Two-dimensional He, odd under reflection: a lower bound from the local energy, built term by term

Electrons 1 and 2 move in the xy plane around a fixed nucleus of charge 2. Their distances from it are a and b, and from each other u, and ∇ acts on the coordinates of both. E is the lowest level with orbital angular momentum 0 whose spatial wave function is odd under y → −y. In atomic units
  H = −∇²/2 + V, with V = −2/a − 2/b + 1/u.
A large variational calculation gives E ≈ −1.27364 (computed), and the continuum for this symmetry starts at −8/9 (the symmetry rules out s orbitals). The task is to prove a lower bound without a basis set.

The configurations are |a − b| ≤ u ≤ a + b. The cosines of the triangle's angles at 1, 2 and the nucleus are c₁ = (a² + u² − b²)/(2au), c₂ = (b² + u² − a²)/(2bu) and c = (a² + b² − u²)/(2ab). The Cartesian coordinates x₁, y₁, x₂, y₂ are measured from the nucleus. The lowest state is unique and has no nodes beyond those that its symmetry forces, so it is χ times a function of a, b and u that is symmetric in a and b, where χ = x₁y₂ − y₁x₂. As ∇²χ = 0, ∇²(χf) = χΔf, where Δf = ∇²f + 2∇χ·∇f/χ. Then
  |∇a|² = 1, |∇b|² = 1, |∇u|² = 2, ∇a·∇b = 0, ∇a·∇u = c₁, ∇b·∇u = c₂, Δa = 3/a, Δb = 3/b, Δu = 6/u.

The local energy of φ = χ exp(−S) is
  W = Hφ/φ = V + ΔS/2 − |∇S|²/2.
For any state ψ of this form, integration by parts gives ⟨ψ|H − W|ψ⟩ = ∫|∇ψ − ψ∇φ/φ|²/2 ≥ 0, so E ≥ inf W (Barta's inequality). Here S must be finite inside the region. It may have cusps, but no kink across a surface, which would add a delta function to W. W is concave in the coefficients of S, so optimizing them is a convex problem with one constraint for each configuration, and only a few constraints are active. Adding a multiple of f to S changes W at the rate Δf/2 − ∇S·∇f. It can raise the best bound by at most its coefficient times the sum of these rates, weighted by the active constraints' Lagrange multipliers. Limits are for ε → 0⁺. Where W diverges, the constraint is that its leading coefficient is not negative, and the rates are those of that coefficient. The rates use the printed coefficients. Multipliers and optimized values are only computed. The multipliers add up to 1, apart from those where W diverges, and negligible ones are left out. “Proved” means that W ≥ the bound, with its denominators cleared, was verified rigorously for all configurations by Bernstein subdivision. Proved bounds are rounded down, and the gaps and their percentages come from the bounds and E as printed.

Start with S = α(a + b) + βu, for which
  W = (3α − 4)/(2a) + (3α − 4)/(2b) + (3β + 1)/u − α² − β² − αβc₁ − αβc₂.
With β = 0 and α = 1.34, E ≥ −1.8 is proved, which leaves a gap of 0.53 to the computed E.
At the optimum, the active constraints are:
  (1) a = 1/ε + 2, b = 2, u = 1/ε (electron 1 far away, in line on the same side of the nucleus): W → −α² − β² + 3α/4 − 1, multiplier 1
  (2) a = 2 + ε, b = ε, u = 2 (electron 2 at the nucleus, in line on the same side of the nucleus): εW → 3α/2 − 2, multiplier 1.3
Constraint (1) lies on a = 1/ε + b, u = 1/ε, where
  W → (3α − 4)/(2b) − (α + β)²/2 − (α − β)²/2.

Each new term comes from a scan of simple ones, with constants sized from the variational wave function. Every candidate in turn is added, with all the coefficients roughly optimized, and one is picked by how much of the gap it closes, with a penalty for a long Δf. The other candidates shown are sampled afterwards, favouring those that gain, but leaving out any that beat it or nearly tie. Pairs of the candidates shown are tried too, though some may be skipped. A pair is kept only if it looks clearly better than those tried that include the term picked and have no tiny coefficient. The search also tries dropping a term that it added earlier, or changing any constant in it. These tries are reported only when they are adopted.

Round 1. About 110 candidates are tried for a term γf, including these:
  f = u²/(1 + a + b), Δf = 16/(1 + a + b) − 3u²/(a(1 + a + b)²) − 3u²/(b(1 + a + b)²) − 4u(c₁ + c₂)/(1 + a + b)² + 4u²/(1 + a + b)³.
  f = b²/(2 + a + u) + a²/(2 + b + u).
  f = ab/(2 + a + b + u), Δf = 3a/(b(2 + a + b + u)) + 3b/(a(2 + a + b + u)) − a(5 + 2c₂)/(2 + a + b + u)² − 6ab/(u(2 + a + b + u)²) − b(5 + 2c₁)/(2 + a + b + u)² + 4ab(2 + c₁ + c₂)/(2 + a + b + u)³.
  f = ab/(5 + a + b + u), Δf = 3a/(b(5 + a + b + u)) + 3b/(a(5 + a + b + u)) − a(5 + 2c₂)/(5 + a + b + u)² − 6ab/(u(5 + a + b + u)²) − b(5 + 2c₁)/(5 + a + b + u)² + 4ab(2 + c₁ + c₂)/(5 + a + b + u)³.
  f = ln(0.5 + a) + ln(0.5 + b), Δf = 3/(a(0.5 + a)) − 1/(0.5 + a)² + 3/(b(0.5 + b)) − 1/(0.5 + b)².
  f = ln(5 + a) + ln(5 + b), Δf = 3/(a(5 + a)) − 1/(5 + a)² + 3/(b(5 + b)) − 1/(5 + b)².
The rates are left out, because not all their weighted sums are reliable.
With all the coefficients optimized again:
  f | best γ | bound
  u²/(1 + a + b) | no gain (meaning under about 1% of what is left to gain)
  b²/(2 + a + u) + a²/(2 + b + u) | −0.25 | −1.60
  ab/(2 + a + b + u) | no gain
  ab/(5 + a + b + u) | no gain
  ln(0.5 + a) + ln(0.5 + b) | 0.53 | −1.50
  ln(5 + a) + ln(5 + b) | 4.6 | −1.41
Keep ln(5 + a) + ln(5 + b), so that S = α(a + b) + βu + γ(ln(5 + a) + ln(5 + b)).
With γ = 5, β = −0.066 and α = 0.45, E ≥ −1.413 is proved, which leaves a gap of 0.14.
At the optimum, the active constraints are:
  (1) a = 4.24, b = 0.68, u = 3.56 (in line on the same side of the nucleus): multiplier 0.5
  (2) a = 1.45, b = 1.35, u = 2.8 (in line on opposite sides of the nucleus): multiplier 0.5
Constraint (1) lies on a = b + ℓ, u = ℓ for some ℓ, where
  W = (3α − 4)/(2b) + (3β + 1)/ℓ + 3γ/(2b(5 + b)) − γ/(2(5 + b)²) + 3γ/(2(5 + b + ℓ)(b + ℓ)) − γ/(2(5 + b + ℓ)²) + (3α − 4)/(2(b + ℓ)) − (α + β + γ/(5 + b + ℓ))²/2 − (α − β + γ/(5 + b))²/2.

Round 2. About 110 candidates are tried for a term δf, including these:
  f = (a − b)²/(1 + u), Δf = 6(a − b)/(a(1 + u)) − 6(a − b)/(b(1 + u)) + 4/(1 + u) − 6(a − b)²/(u(1 + u)²) + 4(a − b)(c₂ − c₁)/(1 + u)² + 4(a − b)²/(1 + u)³.
  f = ab/(10 + a + b), Δf = 3a/(b(10 + a + b)) + 3b/(a(10 + a + b)) − 5a/(10 + a + b)² − 5b/(10 + a + b)² + 4ab/(10 + a + b)³.
  f = u²/(3 + a + b), Δf = 16/(3 + a + b) − 3u²/(a(3 + a + b)²) − 3u²/(b(3 + a + b)²) − 4u(c₁ + c₂)/(3 + a + b)² + 4u²/(3 + a + b)³.
  f = (b − u)³/(2 + a)² + (a − u)³/(2 + b)².
With all the coefficients optimized again:
  f | rates at (1), (2) | weighted sum | best δ | bound
  (a − b)²/(1 + u) | −2.9, 0.52 | −1.2 | −0.083 | −1.339
  ab/(10 + a + b) | 0.18, −0.033 | 0.074 | 0.52 | −1.384
  u²/(3 + a + b) | 1.44, −1.08 | 0.18 | 0.10 | −1.399
  (b − u)³/(2 + a)² + (a − u)³/(2 + b)² | −1.6, 0.91 | −0.35 | −0.042 | −1.399
Keep (a − b)²/(1 + u), so that S = α(a + b) + βu + γ(ln(5 + a) + ln(5 + b)) + δ(a − b)²/(1 + u).
With δ = −0.08, γ = 2.4, β = −0.114 and α = 0.854, E ≥ −1.34 is proved, which leaves a gap of 0.066.
At the optimum, the active constraints are:
  (1) a = 1.3, b = 1.3, u = 2.25 (120° apart as seen from the nucleus): multiplier 0.51
  (2) a = 3.81, b = 1.11, u = 3.26 (53° apart as seen from the nucleus): multiplier 0.49
  (3) a = ε + ε², b = ε², u = ε (both at the nucleus, in line on the same side of the nucleus): ε²W → 1.5α + 0.3γ − 2, multiplier 0.17
Constraint (1) lies on a = b, where
  W = −β²(4b² − u²)/(4b²) + (3α − 4)/b + (3β + 1)/u + 2δ/(1 + u) + 3γ/(b(5 + b)) − γ/(5 + b)² − (α + 0.5βu/b + γ/(5 + b))².

Round 3. About 110 candidates are tried for a term ηf, including these:
  f = ln(3 + a − b + u) + ln(3 − a + b + u), Δf = 3/(a(3 + a − b + u)) − 3/(b(3 + a − b + u)) + 6/(u(3 + a − b + u)) − 2(2 + c₁ − c₂)/(3 + a − b + u)² − 3/(a(3 − a + b + u)) + 3/(b(3 − a + b + u)) + 6/(u(3 − a + b + u)) − 2(2 − c₁ + c₂)/(3 − a + b + u)².
  f = (b − u)/(0.5 + a) + (a − u)/(0.5 + b), Δf = 3/(b(0.5 + a)) − 6/(u(0.5 + a)) − 3(b − u)/(a(0.5 + a)²) + 2c₁/(0.5 + a)² + 2(b − u)/(0.5 + a)³ + 3/(a(0.5 + b)) − 6/(u(0.5 + b)) − 3(a − u)/(b(0.5 + b)²) + 2c₂/(0.5 + b)² + 2(a − u)/(0.5 + b)³.
  f = (a − b)²/(10 + u), Δf = 6(a − b)/(a(10 + u)) − 6(a − b)/(b(10 + u)) + 4/(10 + u) − 6(a − b)²/(u(10 + u)²) + 4(a − b)(c₂ − c₁)/(10 + u)² + 4(a − b)²/(10 + u)³.
  f = a²/(5 + a + b + u) + b²/(5 + a + b + u).
  f = u²/(3 + a + b).
  f = ln(30 + u²), Δf = 16/(30 + u²) − 8u²/(30 + u²)².
With all the coefficients optimized again:
  f | rates at (1), (2), (3) | weighted sum | best η | bound
  ln(3 + a − b + u) + ln(3 − a + b + u) | −0.36, 0.23, 0 | −0.071 | −0.37 | −1.317
  (b − u)/(0.5 + a) + (a − u)/(0.5 + b) | 0.88, −0.90, 3 | 0.52 | 0.053 | −1.317
  (a − b)²/(10 + u) | 0.16, −0.12, 0 | 0.023 | 0.088 | −1.337
  a²/(5 + a + b + u) + b²/(5 + a + b + u) | 0.16, −0.23, 0 | −0.031 | −0.33 | −1.330
  u²/(3 + a + b) | −0.30, 0.82, 0 | 0.25 | 0.11 | −1.323
  ln(30 + u²) | −0.033, 0.12, 0 | 0.042 | 0.80 | −1.311
Keep ln(30 + u²), so that S = α(a + b) + βu + γ(ln(5 + a) + ln(5 + b)) + δ(a − b)²/(1 + u) + η ln(30 + u²).
With η = 0.8, δ = −0.09, γ = 2.6, β = −0.24 and α = 0.814, E ≥ −1.312 is proved, which leaves a gap of 0.038.
At the optimum, the active constraints are:
  (1) a = 1.6, b = 1.6, u = 3.2 (in line on opposite sides of the nucleus): multiplier 0.35
  (2) a = 3.69, b = 1.13, u = 3.67 (80° apart as seen from the nucleus): multiplier 0.34
  (3) a = 2.08, b = 0.89, u = 1.61 (47° apart as seen from the nucleus): multiplier 0.31
  (4) a = ε + ε², b = ε², u = ε (both at the nucleus, in line on the same side of the nucleus): ε²W → 1.5α + 0.3γ − 2, multiplier 0.18
Constraint (1) lies on a = 0.5u, b = 0.5u, where
  W = (6α + 3β − 7)/u + 2δ/(1 + u) + 8η/(30 + u²) − 4ηu²/(30 + u²)² + 6γ/(u(5 + 0.5u)) − γ/(5 + 0.5u)² − (α + β + 2ηu/(30 + u²) + γ/(5 + 0.5u))².

Round 4. About 100 candidates are tried for a term ζf, including these:
  f = ab/(3 + a + b)², Δf = 3a/(b(3 + a + b)²) + 3b/(a(3 + a + b)²) − 10a/(3 + a + b)³ − 10b/(3 + a + b)³ + 12ab/(3 + a + b)⁴.
  f = ab/(a + b), Δf = 3a/(b(a + b)) + 3b/(a(a + b)) − 5a/(a + b)² − 5b/(a + b)² + 4ab/(a + b)³.
  f = b/(2 + a + u) + a/(2 + b + u).
  f = (a − b)²/(3 + a + b)², Δf = 6(a − b)/(a(3 + a + b)²) − 6(a − b)/(b(3 + a + b)²) + 4/(3 + a + b)² − 6(a − b)²/(a(3 + a + b)³) − 6(a − b)²/(b(3 + a + b)³) + 12(a − b)²/(3 + a + b)⁴.
With all the coefficients optimized again:
  f | rates at (1), (2), (3), (4) | weighted sum | best ζ | bound
  ab/(3 + a + b)² | −0.023, −0.014, −0.0087, 0 | −0.016 | −3.0 | −1.294
  ab/(a + b) | −0.24, −0.16, −0.070, 1.5 | 0.11 | 0.042 | −1.307
  b/(2 + a + u) + a/(2 + b + u) | 0.059, −0.032, −0.19, 0.75 | 0.086 | 0.62 | −1.296
  (a − b)²/(3 + a + b)² | 0.052, 0.013, 0.025, 0 | 0.030 | 0.80 | −1.301
Keep ab/(3 + a + b)², so that S = α(a + b) + βu + γ(ln(5 + a) + ln(5 + b)) + δ(a − b)²/(1 + u) + η ln(30 + u²) + ζab/(3 + a + b)².
With ζ = −3, η = 0.6, δ = −0.14, γ = 2.6, β = −0.217 and α = 0.869, E ≥ −1.296 is proved, which leaves a gap of 0.022.
At the optimum, the active constraints are:
  (1) a = 3.26, b = 1.01, u = 3.56 (99° apart as seen from the nucleus): multiplier 0.61
  (2) a = 1.37, b = 0.91, u = 1.51 (80° apart as seen from the nucleus): multiplier 0.34
  (3) a = 1/ε + 2.2, b = 2.2, u = 1/ε (electron 1 far away, in line on the same side of the nucleus): multiplier 0.05
  (4) a = 1.7 + ε, b = ε, u = 1.7 (electron 2 at the nucleus, in line on the same side of the nucleus): εW → 1.5α + 0.3γ − 17δ/9 + 255ζ/2209 − 2, multiplier 0.052

Round 5. About 100 candidates are tried for a term κf, including these:
  f = ln(3 + a − b + u) + ln(3 − a + b + u).
  f = u²/(3 + a + b).
  f = u²/(1 + a + b).
  f = (b − u)²/(0.5 + a)² + (a − u)²/(0.5 + b)².
  f = b²/(2 + a + u)² + a²/(2 + b + u)².
With all the coefficients optimized again:
  f | rates at (1), (2), (3), (4) | weighted sum | best κ | bound
  ln(3 + a − b + u) + ln(3 − a + b + u) | −0.22, 0.17, 0.23, 0.27 | −0.051 | −0.24 | −1.2895
  u²/(3 + a + b) | −0.31, 0.68, 3.6, −0.20 | 0.21 | 0.047 | −1.2902
  u²/(1 + a + b) | −0.41, 1.0, 3.6, −0.59 | 0.24 | 0.026 | −1.2903
  (b − u)²/(0.5 + a)² + (a − u)²/(0.5 + b)² | 0.27, 1.2, −0.55, −1.1 | 0.49 | 0.0050 | −1.2927
  b²/(2 + a + u)² + a²/(2 + b + u)² | 0.016, 0.081, 0, −0.17 | 0.028 | 0.37 | −1.2872
Keep b²/(2 + a + u)² + a²/(2 + b + u)², so that S = α(a + b) + βu + γ(ln(5 + a) + ln(5 + b)) + δ(a − b)²/(1 + u) + η ln(30 + u²) + ζab/(3 + a + b)² + κ(b²/(2 + a + u)² + a²/(2 + b + u)²).
With κ = 0.37, ζ = −2.3, η = 0.68, δ = −0.174, γ = 2.2, β = −0.211 and α = 0.894, E ≥ −1.2878 is proved, which leaves a gap of 0.014.

In all, S = 0.894(a + b) − 0.211u + 2.2(ln(5 + a) + ln(5 + b)) − 0.174(a − b)²/(1 + u) + 0.68 ln(30 + u²) − 2.3ab/(3 + a + b)² + 0.37(b²/(2 + a + u)² + a²/(2 + b + u)²)
gives E ≥ −1.2878. The gap is 2.7% of the first one, and 3.7% of the binding energy. Optimized, all the terms give −1.2872, and leaving out one that was added earlier would give:
  without ln(5 + a) + ln(5 + b): −1.78
  without (a − b)²/(1 + u): −1.338
  without ln(30 + u²): −1.310
  without ab/(3 + a + b)²: −1.310